Power iteration with two-sided bounds for the spin-1/2 XXZ model on an open chain of five sites

The bonds ⟨ij⟩ are 1–2, 2–3, 3–4, 4–5. H = Σ J [SᵢˣSⱼˣ + SᵢʸSⱼʸ + Δ SᵢᶻSⱼᶻ], in the sector whose total Sᶻ is N below its maximum. Enclose the lowest eigenvalue E₀ for
  (a) N = 2; J = 8 on 1–2, 4–5 and 4 elsewhere; Δ = 1
  (b) N = 2; J = 4; Δ = −1/2
  (c) N = 2; J = 4; Δ = 0
  (d) N = 2; J = 4; Δ = 1/2

Bounds are rounded outwards (lower ones down, upper ones up). Percentages come from the rounded numbers as printed.

(a) Turn sites 2 and 4 by π about z, which reverses the sign of the transverse terms (Marshall). No off-diagonal element is positive, so by Perron–Frobenius some ground state is nonnegative and has every symmetry. Up to the site permutation (1 5)(2 4), the amplitudes (with their weights) are ψ₁ on ↓↓↑↑↑ (2), ψ₂ on ↓↑↓↑↑ (2), ψ₃ on ↓↑↑↓↑ (2), ψ₄ on ↓↑↑↑↓ (1), ψ₅ on ↑↓↓↑↑ (2), ψ₆ on ↑↓↑↓↑ (1). The weight w counts the configurations that share an amplitude. H is symmetric for the squared norm Σ wψ², and ⟨H⟩ = Σ wψ(Hψ)/Σ wψ². On the amplitudes, H acts as
  (Hψ)₁ = 4ψ₁ − 2ψ₂
  (Hψ)₂ = −2ψ₁ − 2ψ₂ − 2ψ₃ − 4ψ₅
  (Hψ)₃ = −2ψ₂ − 4ψ₃ − 4ψ₄ − 4ψ₆
  (Hψ)₄ = −8ψ₃ − 2ψ₄
  (Hψ)₅ = −4ψ₂ − 2ψ₆
  (Hψ)₆ = −8ψ₃ − 4ψ₅ − 6ψ₆

For any positive ψ, E₀ lies between the least and the greatest ratio Hψ/ψ (Collatz–Wielandt), taken entry by entry. A well-chosen constant minus H amplifies the ground state. Apply 3 − H repeatedly, removing common factors. Each row gives valid bounds, rounded outwards, with the first entry that sets each, and the best are kept:
ψ | Hψ | least ratio | greatest ratio
(1, 1, 1, 1, 1, 1) | (2, −10, −14, −10, −6, −18) | −18.0000 (ψ₆) | 2.0000 (ψ₁)
(1, 13, 17, 13, 9, 21) | (−22, −98, −230, −162, −94, −298) | −22.0000 (ψ₁) | −7.5384 (ψ₂)
(25, 137, 281, 201, 121, 361) | (−174, −1370, −3646, −2650, −1270, −4898) | −13.5679 (ψ₆) | −6.9600 (ψ₁)
The last ψ has ⟨H⟩ = −5041300/396714 ≤ −12.7076.

Hence −13.5679 ≤ E₀ ≤ −12.7076, a gap of 13% of the trial energy's depth below the best unsymmetrized configuration (at −6). Numerically (uncertified) E₀ ≈ −12.8865, so the lower bound has 79% of the slack.

(b) Now
  (Hψ)₁ = −ψ₁ − 2ψ₂
  (Hψ)₂ = −2ψ₁ + ψ₂ − 2ψ₃ − 2ψ₅
  (Hψ)₃ = −2ψ₂ + ψ₃ − 2ψ₄ − 2ψ₆
  (Hψ)₄ = −4ψ₃
  (Hψ)₅ = −2ψ₂ − 2ψ₆
  (Hψ)₆ = −4ψ₃ − 4ψ₅ + 2ψ₆

Apply 3 − H repeatedly:
ψ | Hψ | least ratio | greatest ratio
(1, 1, 1, 1, 1, 1) | (−3, −5, −5, −4, −4, −6) | −6.0000 (ψ₆) | −3.0000 (ψ₁)
(6, 8, 8, 7, 7, 9) | (−22, −34, −40, −32, −34, −42) | −5.0000 (ψ₃) | −3.6666 (ψ₁)
(40, 58, 64, 53, 55, 69) | (−156, −260, −296, −256, −254, −338) | −4.8986 (ψ₆) | −3.9000 (ψ₁)
(276, 434, 488, 415, 419, 545) | (−1144, −1932, −2300, −1952, −1958, −2538) | −4.7132 (ψ₃) | −4.1449 (ψ₁)
The last ψ has ⟨H⟩ = −8387358/1825724 ≤ −4.5939.

Hence −4.7132 ≤ E₀ ≤ −4.5939, a gap of 3.3% of the trial energy's depth below the best unsymmetrized configuration (at −1). Numerically E₀ ≈ −4.6039, so the lower bound has 92% of the slack.

(c) Now
  (Hψ)₁ = −2ψ₂
  (Hψ)₂ = −2ψ₁ − 2ψ₃ − 2ψ₅
  (Hψ)₃ = −2ψ₂ − 2ψ₄ − 2ψ₆
  (Hψ)₄ = −4ψ₃
  (Hψ)₅ = −2ψ₂ − 2ψ₆
  (Hψ)₆ = −4ψ₃ − 4ψ₅

Apply 2 − H repeatedly:
ψ | Hψ | least ratio | greatest ratio
(1, 1, 1, 1, 1, 1) | (−2, −6, −6, −4, −4, −8) | −8.0000 (ψ₆) | −2.0000 (ψ₁)
(2, 4, 4, 3, 3, 5) | (−8, −18, −24, −16, −18, −28) | −6.0000 (ψ₃) | −4.0000 (ψ₁)
(6, 13, 16, 11, 12, 19) | (−26, −68, −86, −64, −64, −112) | −5.8948 (ψ₆) | −4.3333 (ψ₁)
(19, 47, 59, 43, 44, 75) | (−94, −244, −330, −236, −244, −412) | −5.5933 (ψ₃) | −4.9473 (ψ₁)
(66, 169, 224, 161, 166, 281) | (−338, −912, −1222, −896, −900, −1560) | −5.5653 (ψ₄) | −5.1212 (ψ₁)
The last ψ has ⟨H⟩ = −1781744/326180 ≤ −5.4624.

Hence −5.5653 ≤ E₀ ≤ −5.4624, a gap of 1.9% of the trial energy's depth below the best unsymmetrized configuration (at 0). Numerically E₀ ≈ −5.4641, so the lower bound has 98% of the slack.

(d) Now
  (Hψ)₁ = ψ₁ − 2ψ₂
  (Hψ)₂ = −2ψ₁ − ψ₂ − 2ψ₃ − 2ψ₅
  (Hψ)₃ = −2ψ₂ − ψ₃ − 2ψ₄ − 2ψ₆
  (Hψ)₄ = −4ψ₃
  (Hψ)₅ = −2ψ₂ − 2ψ₆
  (Hψ)₆ = −4ψ₃ − 4ψ₅ − 2ψ₆

Apply 2 − H repeatedly:
ψ | Hψ | least ratio | greatest ratio
(1, 1, 1, 1, 1, 1) | (−1, −7, −7, −4, −4, −10) | −10.0000 (ψ₆) | −1.0000 (ψ₁)
(1, 3, 3, 2, 2, 4) | (−5, −15, −21, −12, −14, −28) | −7.0000 (ψ₃) | −5.0000 (ψ₁)
(7, 21, 27, 16, 18, 36) | (−35, −125, −173, −108, −114, −252) | −7.0000 (ψ₆) | −5.0000 (ψ₁)
(49, 167, 227, 140, 150, 324) | (−285, −1019, −1489, −908, −982, −2156) | −6.6544 (ψ₆) | −5.8163 (ψ₁)
The last ψ has ⟨H⟩ = −2164546/333214 ≤ −6.4959.

Hence −6.6544 ≤ E₀ ≤ −6.4959, a gap of 3.5% of the trial energy's depth below the best unsymmetrized configuration (at −2). Numerically E₀ ≈ −6.5055, so the lower bound has 94% of the slack.